A moment bootstrap for the t–J model on the checkerboard lattice at n = 7/8

Spin-½ electrons move on an infinite two-dimensional lattice with sites A and B in each cell, and the operators c are projected so that no site is doubly occupied. Each cell's bonds, with the far end's cell offset in brackets, are of two types:
  α (sides): A–B, A–B(1,0), B–A(0,1), A–B(1,−1), with t = 1, J = 1
  β (diagonals): A–A(1,0), B–B(0,1), with t = 0.5, J = 0.25
Each site has six bonds.

  H = Σ_bonds [−t T_ij + J(S_i·S_j − (1/4) n_i n_j)],

with T_ij = Σ_σ (c†_iσ c_jσ + h.c.), n_i = n_i↑ + n_i↓ and S_i the spin at i. There are n = 7/8 electrons per site, or 7/4 per cell, and e is the ground-state energy per site. Which families of operators raise the lower bound on e most?

Bounds on e are rounded outwards (lower ones down, upper ones up), and a tiny safety margin can shift even round values. Gaps and percentages come from the rounded bounds.

For any operators O_a, the matrix ⟨O_a† O_b⟩ is positive semidefinite. The expectation values (moments) of a ground state averaged over the symmetries of H obey this. So the least energy of all symmetric moments that do, and that have the given density, is a lower bound, which a sum of squares certifies. Sites are named by position, so B10 is site B of cell (1,0). The equation of motion
  [c↑(A11), H] = −0.5 [c↑(A01) + c↑(A21)] − [c↑(B10) + c↑(B11) + c↑(B20) + c↑(B21)] − 0.0625 [n(A01) + n(A21)] c↑(A11) + 0.125([S(A01) + S(A21)]·σ c(A11))↑ + 0.25 n(A11) [c↑(A01) + c↑(A21)] − 0.5(S(A11)·σ [c(A01) + c(A21)])↑ − 0.25 [n(B10) + n(B11) + n(B20) + n(B21)] c↑(A11) + 0.5([S(B10) + S(B11) + S(B20) + S(B21)]·σ c(A11))↑ + 0.5 n(A11) [c↑(B10) + c↑(B11) + c↑(B20) + c↑(B21)] − (S(A11)·σ [c(B10) + c(B11) + c(B20) + c(B21)])↑
suggests which O to try, with σ the Pauli matrices.

Positive density matrices on single bonds, kept throughout, give e ≥ −2.3126. At that optimum the amplitudes g = ⟨c†_i↑ c_j↑⟩ around a site have Σg² = 6 × 0.0625² ≈ 0.023, within Pauli's limit ⟨n↑⟩(1 − ⟨n↑⟩) = 0.438 × 0.562 ≈ 0.246. Operators are taken from windows: those of radius 0 to 2, counted in bonds, around the site A00 hold 1, 7 and 23 sites. Taking as O every c_i and c†_i in the largest window gives −2.2188. That optimum has Σg² = 4 × 0.063² + 2 × 0.000² ≈ 0.016. The site is empty, spin up or spin down with probabilities 0.125, 0.4375 and 0.4375, and Cauchy–Schwarz limits Σg² to 0.125 × 0.4375 ≈ 0.055.

Upper bounds come from trial states. Uncorrelated sites, filled at random, have energy −441/1024. A Fermi sea with one fixed spin direction on each site in a tripled cell (a net spin of 0.10 per site, densities that differ by up to 0.45 on equivalent sites) gives e ≤ −0.8970. Separate strips holding 5/6 of the bonds, in matrix-product states of bond dimension 120, give e ≤ −1.1776. A gap is the distance from a lower bound to −1.1776, relative to the energy −441/1024 + 1.1776 ≈ 0.7469 gained over the uncorrelated sites.

Each round now tries every remaining family and keeps the best. One-site operators fill the window of radius 2, and the others that of radius 1, which has 12 bonds. Here a pair i, j is a bond; a triple i, j, k is any three connected sites; l is two bonds from i; ñ_i = n_i − 2/3. Adjoints and all spin components are included. The 4-site ρ is the density matrix of the sites A01 B10 A11 B11. A ground state also has ⟨[H, O]⟩ = 0, which is tried for number-conserving O of low degree whose equation needs no new moments. Trials above a size limit were skipped. Each entry is the rise of the rounded lower bound, in percent of the distance 1.0412 from −2.2188 to the upper bound, and 0 stands for anything under 0.05.
family | new moments at first | round 1 | round 2 | round 3 | round 4 | round 5
{n_i, S_i, c†_i c_j} | 135 | 56.1 | 0.4 | 0.4 | 0.4 | 0.1
c_i c_j | 32 | 0 | 0.3 | 0.4 | 0.3 | 0
ñ_i c_j | 92 | 2.9 | 2.4 | 0.9 | not tried | not tried
S_i c_j | 130 | 75.5 | kept | kept | kept | kept
S_i S_j | 38 | 51.7 | 0 | 0 | 0 | 0
c†_i c_j c_k | 687 | 1.7 | 3.8 | kept | kept | kept
c_i c_l | 34 | 0 | 0 | 0.4 | 0.3 | 0.1
S_i c_l | 126 | 26.8 | 2.4 | 1.8 | kept | kept
4-site ρ | 22 | 56.0 | 0.6 | 0.5 | 0.4 | kept
⟨[H, O]⟩ = 0 | 0 | no equations | no equations | no equations | 0 | 0
Once S_i c_j is in, the gain from c†_i c_j c_k grows from 1.7% to 3.8%. Most of what {n_i, S_i, c†_i c_j} offered in round 1 is also supplied by S_i c_j. Most of what 4-site ρ offered in round 1 is also supplied by S_i c_j.

In the ladder each row adds to those above it. The last columns are some uncertified means at one optimum. Sums and limits use their unrounded values.
added | moments | largest matrix | seconds for this solve alone | lower bound | gap | T_ij on α | S_i·S_j on α | n_i n_j on α | T_ij on β | S_i·S_j on β | Σg² | its Cauchy–Schwarz limit
bonds only | 7 | 2 | <0.1 | −2.3126 | 152% | 0.250 | −0.563 | 0.750 | 0.250 | −0.563 | 0.023 | 0.055
c_i | 24 | 23 | <0.1 | −2.2188 | 139% | 0.250 | −0.563 | 0.750 | 0.000 | −0.656 | 0.016 | 0.055
S_i c_j | 154 | 47 | 0.2 | −1.4330 | 34% | 0.185 | −0.301 | 0.780 | 0.122 | 0.147 | 0.010 | 0.055
c†_i c_j c_k | 923 | 149 | 6 | −1.3938 | 29% | 0.184 | −0.285 | 0.765 | 0.113 | 0.119 | 0.010 | 0.055
S_i c_l | 1032 | 167 | 10 | −1.3754 | 26% | 0.180 | −0.275 | 0.767 | 0.119 | 0.104 | 0.010 | 0.055
4-site ρ | 1037 | 167 | 8 | −1.3712 | 26% | 0.176 | −0.274 | 0.774 | 0.122 | 0.106 | 0.010 | 0.055
c_i c_l | 1037 | 167 | 5 | −1.3700 | 26% | 0.175 | −0.275 | 0.774 | 0.122 | 0.106 | 0.010 | 0.055
all the others at once | 1292 | 191 | 14 | −1.3653 | 25% | 0.177 | −0.269 | 0.772 | 0.127 | 0.094 | 0.010 | 0.055
A spin with six neighbours has Σ_j S_i·S_j ≥ −2. In the row 'c_i', a site holds a spin with probability 0.875, which allows −1.750, yet the sum is −3.563. The later rows respect this to 0.01.

From the bound −1.3700 after round 5, leaving out S_i c_j costs 0.2224; c_i costs 0.0535; c†_i c_j c_k costs 0.0364; S_i c_l costs 0.0171; 4-site ρ costs 0.0021; c_i c_l costs 0.0012.

The gap 0.1877 of the best bound splits among the terms of H by the difference of their uncertified means:
term | coefficient per site | mean in the bound | in the best trial state | part of the gap
T_ij on α bonds | −2 | 0.1765 | 0.1328 | 0.087
S_i·S_j on α bonds | 2 | −0.2689 | −0.2254 | 0.087
n_i n_j on α bonds | −0.5 | 0.7725 | 0.7671 | 0.003
T_ij on β bonds | −0.5 | 0.1268 | 0.0923 | 0.017
S_i·S_j on β bonds | 0.25 | 0.0943 | 0.0656 | −0.007
n_i n_j on β bonds | −0.0625 | 0.7748 | 0.7661 | 0.001

Result: −1.3653 ≤ e ≤ −1.1776, a gap of 25%. The best mean-field energy found, −0.8970, is too high by 0.2806 to 0.4683.